Cluster expansion of a lattice gas on the hcp lattice: how to share the energy among clusters

The infinite hcp lattice consists of the integer points (x, y, z) with x − y ≡ 0 mod 3 for even z and x − y ≡ 1 mod 3 for odd z, with metric R² = x² + xy + y² + 2z². Each site has an occupation n = 0 or 1, and H = Σ V nᵢnⱼ + Σ W nᵢnⱼnₖ + Σ Y nᵢnⱼnₖnₗ − Σ μ nᵢ, counting each pair once, with couplings labelled by symmetry class. W acts on every image of the equilateral triangle (0,0,0), (1,1,0), (−1,2,0) (1 per site). Y acts on every image of the regular tetrahedron (2,−1,0), (0,0,0), (1,1,0), (1,0,1) (2 per site).

class | R² | example | pairs per site
1 | 3 | (0,0,0) to (1,1,0), Δz = 0 | 3
1′ | 3 | (0,0,0) to (1,0,1), Δz = ±1 | 3
3 | 8 | (0,0,0) to (0,0,2) | 1

Bound the ground-state energy per site, E₀, for (V₁, V₁′, V₃, W, Y, μ) = (3, 1, −1, −1, −2, 1), (4, 1, 3, 1, 1, 17) and (10, −5, 2, −3, 2, 6).

Lower bounds given as decimals are rounded down. Gaps come from the printed bounds.

With spatial averages θ = ⟨n⟩, P = ⟨nᵢnⱼ⟩, T = ⟨nᵢnⱼnₖ⟩ and U = ⟨nᵢnⱼnₖnₗ⟩, the energy per site is E = 3V₁P₁ + 3V₁′P₁′ + V₃P₃ + WT + 2YU − μθ. If a cluster's energy ε averages to E over its symmetry images, then E₀ ≥ min ε. Equal shares divide each coefficient by the number of such terms in the cluster. Optimized shares, from a linear program, move weight between terms that are congruent under the lattice's symmetries. Consistent marginals also allow differences of congruent products that are not in H, which average to zero too. Every bound is checked exactly on all states. The clusters need not be nested, and a site's letter also stands for its value.

sites | cluster | terms in θ, P₁, P₁′, P₃, T, U | states up to symmetry
8 | a (1,0,−1), b (1,−2,0), c (2,−1,0), d (0,0,0), e (3,0,0), f (1,1,0), g (−1,2,0), k (1,0,1) | 8, 9, 6, 1, 3, 2 | 60
10 | a (0,0,0), b (1,1,0), c (−1,2,0), d (0,−1,1), e (1,0,1), f (−1,1,1), g (0,2,1), k (0,0,2), l (1,1,2), m (−1,2,2) | 10, 11, 14, 3, 3, 2 | 336
12 | a (1,0,−1), b (−1,1,−1), c (0,2,−1), d (2,−1,0), e (0,0,0), f (−2,1,0), g (1,1,0), k (−1,2,0), l (0,3,0), m (1,0,1), o (−1,1,1), p (0,2,1) | 12, 15, 18, 3, 3, 6 | 484

For (3, 1, −1, −1, −2, 1), take particles only at (0,0,0), (0,2,1), with periods (0,0,2), (2,2,0), (−2,4,0) (8-site cell, D0₁₉ order). Its moments (θ, P₁, P₁′, P₃, T, U) are (1/4, 0, 0, 1/4, 0, 0), so E₀ ≤ −1/2. The table gives a lowest state of each cluster under equal shares, and its lower bounds. Gaps, in brackets, are relative to the ordering energy (a uniformly random configuration’s energy minus this one’s), 15/8 + 1/2 = 19/8. Consistent marginals gain nothing over optimized shares on these clusters.

sites | lowest state | equal | optimized
8 | 11001011 | −13/8 (47%) | −1/2
10 | 1001110100 | −1.094 (25%) | −1/2
12 | 001101000001 | −2/3 (7.0%) | −1/2

So E₀ = −1/2. On 8 sites equal shares pick 11001011, which, averaged over the cluster's symmetries, gives ⟨c⟩ = 0 but ⟨a⟩ = 1, although these are congruent.

For (4, 1, 3, 1, 1, 17), take particles only where 2x + 2y + z ≡ 0, 1 mod 4 (4-site cell, space group C2/m). Its moments are (1/2, 1/6, 1/4, 0, 0, 0), so E₀ ≤ −23/4. Gaps, in brackets, are relative to the ordering energy, −15/4 + 23/4 = 2. Consistent marginals gain nothing over optimized shares on these clusters.

sites | lowest state | equal | optimized
8 | 01001011 | −17/2 (138%) | −23/4
10 | 0011001110 | −521/77 (51%) | −23/4
12 | 001101001110 | −36/5 (73%) | −23/4

So E₀ = −23/4.

For (10, −5, 2, −3, 2, 6), take particles only where y + z ≡ 0 mod 3 (6-site cell, space group C2/c). Its moments are (1/3, 0, 1/9, 0, 0, 0), so E₀ ≤ −11/3. Gaps, in brackets, are relative to the ordering energy, 9/8 + 11/3 = 115/24. Consistent marginals gain nothing over optimized shares on these clusters.

sites | lowest state | equal | optimized
8 | 10010101 | −23/3 (83%) | −11/3
10 | 0011001010 | −159/35 (18%) | −11/3
12 | 001101001010 | −25/6 (10%) | −11/3

So E₀ = −11/3.

The linear programs for the two largest clusters took 0.2 s on 10 sites and 0.2 s on 12 sites.